Ground-state conditions on ⟨Z⟩ for the spin-1/2 XY model in a field on a modulated square lattice, J = (0.2, −1), h = 1.5

Spins 1/2 with Pauli matrices X, Y, Z sit on an infinite square lattice with a periodic pattern of couplings. Its 2D cell has four sites (A, B1, B2, C), and B1(0,−1) is B1 shifted by (0,−1) cells. Each cell's eight bonds form two symmetry classes:
class 1, J₁ = 0.2: A–B1, A–B1(0,−1), A–B2, A–B2(1,0) (making a connected net)
class 2, J₂ = −1: B1–C, B1–C(1,0), B2–C, B2–C(0,−1) (making a connected net)
H = Σ J (XᵢXⱼ + YᵢYⱼ) − h Σ Zᵢ counts each bond once, with h = 1.5. Bound m(B), the mean of ⟨Z⟩ over the B sites, from both sides, for every periodic state that has the least energy per site, e.

Bounds and ranges are rounded outwards (lower ends down, upper ends up), and a tiny safety margin can shift even round values. Widths and percentages come from the printed numbers.

Let t₁, t₂ be the means of ⟨XX + YY⟩ over each class and m(A), m(B), m(C) those of ⟨Z⟩ over each letter's sites. Then e = 0.2 t₁ − t₂ − 0.375 m(A) − 0.75 m(B) − 0.375 m(C). Averaged over spin rotations about z, a bond has ⟨XX⟩ = ⟨YY⟩ = t/2. A ground state is stationary, ⟨[H, O]⟩ = 0 for any local O. It is also stable, ⟨P†[H, P]⟩ ≥ 0, as no local operator P can lower its energy (Bratteli–Kishimoto–Robinson). Both conditions are linear in the state, so they survive averaging over symmetries.

Call B1 site 0 and its neighbours A, A(0,1), C, C(1,0) sites 1 to 4. Then
  [H, X₀]/2i = −1.5 Y₀ − 0.2 Z₀Y₁ − 0.2 Z₀Y₂ + Z₀Y₃ + Z₀Y₄
  [H, Y₀]/2i = 1.5 X₀ + 0.2 Z₀X₁ + 0.2 Z₀X₂ − Z₀X₃ − Z₀X₄
For P = aX₀ + ibY₀, stability reads a²(1.5 m(B) − 0.2 t₁ + t₂) + 2ab(−1.5) + b²(1.5 m(B) − 0.2 t₁ + t₂) ≥ 0 for all real a and b. In particular a = ±b gives 3m(B) − 0.4 t₁ + 2t₂ − 3 ≥ 0 and 3m(B) − 0.4 t₁ + 2t₂ + 3 ≥ 0.
Stationarity of Y₀X₁, with equivalent strings merged and B1(0,−1) as site 5 and B2 as site 6, is
  0.2 m(B) − 0.2 m(A) − 0.2 ⟨Y₀Z₁Y₅⟩ − 0.4 ⟨Y₀Z₁Y₆⟩ + 0.2 ⟨Z₀X₁X₂⟩ − 2⟨Z₀X₁X₃⟩ = 0.

Any state bounds e from above. These repeat a unit along the given cell vectors, perhaps with commuting or disjoint gates on top, so that interval arithmetic can evaluate them on the infinite lattice.
optimized unit | repeated by | e ≤
four unentangled spins | (1,0) (0,1) | −1.7412
four spins with 8 commuting gates exp(−iθSᶻSᶻ), one a bond, in local axes | (1,0) (0,1) | −1.8088
one 16-site cluster | (2,0) (0,2) | −1.8021
one 16-site cluster joined by three 4-site gates | (2,0) (1,−2) | −1.8246

The matrix ⟨P†Q⟩ over any list of operators is positive semidefinite in every state. A ground state averaged over symmetries keeps its energy, so entries can be equated under translations and 8 point operations, and many vanish or coincide by spin symmetries and time reversal. Optimizing over the remaining entries, or moments, is a semidefinite program, whose dual certificate is verified in interval arithmetic. Lists are centred on A, B1 and C, with 1 included, and reach is the sum of an operator's sites' distances from the centre, in bonds. This positivity uses X, Y, Z to reach 3 (75+75+75); H's own bond strings to reach 3 (32+32+32); other Pauli strings on bonds to reach 3 (112+112+112); products of spins two steps apart to reach 2 (126+126+126). Stability uses X, Y, Z to reach 2 (39+39+39); bond strings to reach 1 (36+36+36). The equations come from those short products O of two listed operators whose commutator needs no new moment. Each row minimizes and maximizes m(B), and also e where no trial energy is assumed.
row | constraints | moments | equations | m(B) | width, of the possible 2 | e | seconds for m(B)
1 | positivity, and e at most the unentangled state's | 1395 | 0 | 0.135 to 0.844 | 35% | ≥ −1.8688 | 10
2 | positivity, and e at most the best trial state's | 1395 | 0 | 0.322 to 0.733 | 21% | ≥ −1.8688 | 9
3 | positivity and stationarity, with no trial state | 1395 | 58 | −1.000 to 1.000 | 100% | −1.8679 to 1.8679 | 6
4 | row 3, and stability for P on one site | 1395 | 58 | 0.244 to 1.000 | 38% | −1.8679 to −1.4999 | 8
5 | row 3, and stability for sums of one-site operators | 1395 | 58 | 0.281 to 0.893 | 31% | −1.8679 to −1.4999 | 9
6 | row 5, with bond strings in those sums | 1395 | 58 | 0.420 to 0.833 | 21% | −1.8679 to −1.5482 | 11
7 | row 6 without stationarity | 1395 | 0 | 0.394 to 0.834 | 22% | −1.8688 to −1.5439 | 10
8 | row 6, and e at most the best trial state's | 1395 | 58 | 0.425 to 0.693 | 13% | ≥ −1.8679 | 10
9 | row 8 with longer lists | 3056 | 145 | 0.444 to 0.659 | 11% | ≥ −1.8639 | 66

Row 9 takes H's own bond strings to reach 5 (72+72+72); three-spin products to reach 2 (162+162+162) for positivity and X, Y, Z to reach 3 (75+75+75) for stability. The trial energy alone (row 2) leaves a window of 0.411, stability and stationarity alone (row 6) leave 0.413, and together (row 8) they leave 0.268. With no wavefunction at all, the conditions prove e ≤ −1.5482, which is weaker than even the unentangled state.

The rows' certificates aren't printed. Row 9 gives the best lower bound on e, and a trial state the best upper one. So −1.8639 ≤ e ≤ −1.8246, which is 0.0834 to 0.1227 below the unentangled state's −1.7412. Diagonalizing 16 sites with periods (2,0) (0,2) gives an uncertified −1.8624.
The result is 0.444 ≤ m(B) ≤ 0.659, from row 9. The unentangled state has 0.607, and the best trial state has 0.555. Row 8 also bounds other symmetry-averaged means:
mean | proved range
t₁ | −0.434 to −0.163
t₂ | 0.742 to 1.034
m(A) | 0.886 to 0.973
XX on A–C (2 steps apart) | −0.229 to −0.105
XX on A–A(1,0) (2 steps apart) | 0.022 to 0.104
XX on A–B1(1,0) (3 steps apart) | −0.203 to −0.063

At other fields, row 6 needs no trial state to give:
h | m(B) | e | width of e's range, relative to its lower end
0.5 | −0.396 to 0.656 | −1.4345 to −0.6550 | 54%
1 | 0.155 to 0.731 | −1.6118 to −1.1259 | 30%
2 | 0.577 to 0.939 | −2.1788 to −2.0000 | 8.2%
2.5 | 0.737 to 1.000 | −2.5505 to −2.4999 | 2.0%
3.5 | 0.999 to 1.000 | −3.5001 to −3.4999 | 0.0057%